Effective mass along ∇x from the ground state's density, in a simple cubic lattice with space group Pm3̄

In the infinite continuum, H = −∇² + (∇²√ρ)/√ρ has ground state √ρ, where

ρ = 1 − 0.08 C₁ − 0.1 C₂
C₁ = cos x + cos y + cos z
C₂ = cos(2x + z) + cos(2x − z) + cyclic

For small k along ∇x the lowest band is φ|k|². Bound φ = m/m*, which is also a mean-field condensate's superfluid fraction at this density. “+ cyclic” adds the two images, under x → y → z → x, of all the terms before it in its sum.

Bounds are rounded outwards (lower ones down, upper ones up). Percentages come from the printed numbers.

For periodic u, the state √ρ exp(iκ(x + u)) has energy κ²J, where J = ⟨ρ|∇(x + u)|²⟩ is a mean over the cell. The best u is exact to order κ², so φ = min J. Term by term, 0.16 ≤ ρ ≤ 1.84, so φ ≥ 0.16. By Cauchy–Schwarz, any conserved current also gives a lower bound. A uniform one gives φ ≥ 1/⟨1/ρ⟩ ≥ 0.95, and straight streamlines (Leggett) the mean of each line's harmonic mean, φ ≥ 0.97. At fixed x, ρ averages to 1 − 0.08 cos x, so the best u(x) gives the harmonic mean of that, φ ≤ 0.997.

Any u has a residual r = ∇·ρ∇(x + u), and correcting it would lower J by exactly ⟨r (−∇·ρ∇)⁻¹ r⟩. Replacing ρ there by its extremes puts the minimum between J − R/0.16 and J − R/1.84, where R = ⟨r (−∇²)⁻¹ r⟩. These 19 waves are needed, with −∇²f = tf:

wave | t | mean square
f₁ = sin x | 1 | 1/2
f₂ = sin 2x cos z | 5 | 1/4
f₃ = sin x cos 2y | 5 | 1/4
f₄ = sin x cos y | 2 | 1/4
f₅ = sin x cos z | 2 | 1/4
f₆ = sin 2x | 4 | 1/2
f₇ = sin 2x cos y cos z | 6 | 1/8
f₈ = sin x cos 2y cos z | 6 | 1/8
f₉ = sin x cos y cos 2z | 6 | 1/8
f₁₀ = sin 2x cos 2y | 8 | 1/4
f₁₁ = sin 2x cos 2z | 8 | 1/4
f₁₂ = sin 3x cos z | 10 | 1/4
f₁₃ = sin x cos 3y | 10 | 1/4
f₁₄ = sin 3x cos 2y cos z | 14 | 1/8
f₁₅ = sin 2x cos y cos 3z | 14 | 1/8
f₁₆ = sin x cos 3y cos 2z | 14 | 1/8
f₁₇ = sin 4x | 16 | 1/2
f₁₈ = sin 4x cos 2z | 20 | 1/4
f₁₉ = sin 2x cos 4y | 20 | 1/4

∇x·∇C₁ = −f₁ and ∇x·∇C₂ = −4 f₂ − 2 f₃. So u = 0 has r = 0.08 f₁ + 0.4 f₂ + 0.2 f₃ and R = 0.08²×(1/2)/1 + 0.4²×(1/4)/5 + 0.2²×(1/4)/5 ≈ 0.01320, giving 0.917 ≤ φ ≤ 0.993, which gains nothing from below. Next vary u in f₁, f₂ and f₃.

−∇·(C₁∇f₁) = f₄ + f₅ + f₆
−∇·(C₂∇f₁) = f₅ + 2 f₉ + 2 f₁₀ + 3 f₁₂
−∇·(C₁∇f₂) = (3/2) f₅ + 2 f₆ + 5 f₇ + 3 f₁₁ + (7/2) f₁₂
−∇·(C₂∇f₂) = 3 f₇ + 3 f₈ + 7 f₁₄ + 7 f₁₅ + 4 f₁₇ + 5 f₁₈
−∇·(C₁∇f₃) = (3/2) f₄ + 5 f₈ + 3 f₁₀ + (7/2) f₁₃
−∇·(C₂∇f₃) = f₆ − 3 f₈ + 3 f₉ + 7 f₁₄ + 7 f₁₆ + 5 f₁₉

With coefficients c₁, c₂ and c₃, J = 1 − 0.08 c₁ − 0.2 c₂ − 0.1 c₃ + 0.5 c₁² + 1.25 c₂² + 1.25 c₃². Near its minimum, u = 0.08 f₁ + 0.08 f₂ + 0.04 f₃ has J ≈ 0.98680 and
r = 0.0112 f₄ + 0.024 f₅ + 0.0232 f₆ + 0.056 f₇ + 0.028 f₈ + 0.028 f₉ + 0.0256 f₁₀ + 0.0192 f₁₁ + 0.0464 f₁₂ + 0.0112 f₁₃ + 0.084 f₁₄ + 0.056 f₁₅ + 0.028 f₁₆ + 0.032 f₁₇ + 0.04 f₁₈ + 0.02 f₁₉.
Then R ≈ 0.000497 (its largest parts being 14% from f₅, 14% from f₆ and 13% from f₇), so 0.9836 ≤ φ ≤ 0.9866. The best u has the symmetry of ∇x·∇ρ, and all such waves up to a cutoff give:

symmetrized waves in u | J ≤ | φ ≥ | φ ≤ | width/(1 − φ) | time
9 with t ≤ 5 | 0.9867 | 0.9844 | 0.9865 | 15% | 0.9 ms
22 with t ≤ 10 | 0.9865 | 0.9853 | 0.9864 | 8.0% | 5 ms
49 with t ≤ 18 | 0.98627 | 0.98598 | 0.98625 | 2.0% | 2 ms
111 with t ≤ 33 | 0.986214 | 0.986196 | 0.986212 | 0.12% | 7 ms
250 with t ≤ 57 | 0.9862091 | 0.9862074 | 0.9862089 | 0.011% | 15 ms
520 with t ≤ 94 | 0.98620858 | 0.98620845 | 0.98620857 | 0.00087% | 40 ms

So 1.01398429 ≤ m*/m ≤ 1.01398442. Second order in ρ − 1 gives 1 − 0.01320, which is provably too high, by about 4.3% of 1 − φ.

Changing the modulation gives:

ρ | second order | certified φ
1 − 0.04 C₁ − 0.05 C₂ | 0.9967 | [0.9966, 0.9967]
1 − 0.1 C₂ | 0.9900 | [0.9898, 0.9899]
1 − 0.08 C₁ | 0.9968 | [0.9967, 0.9968]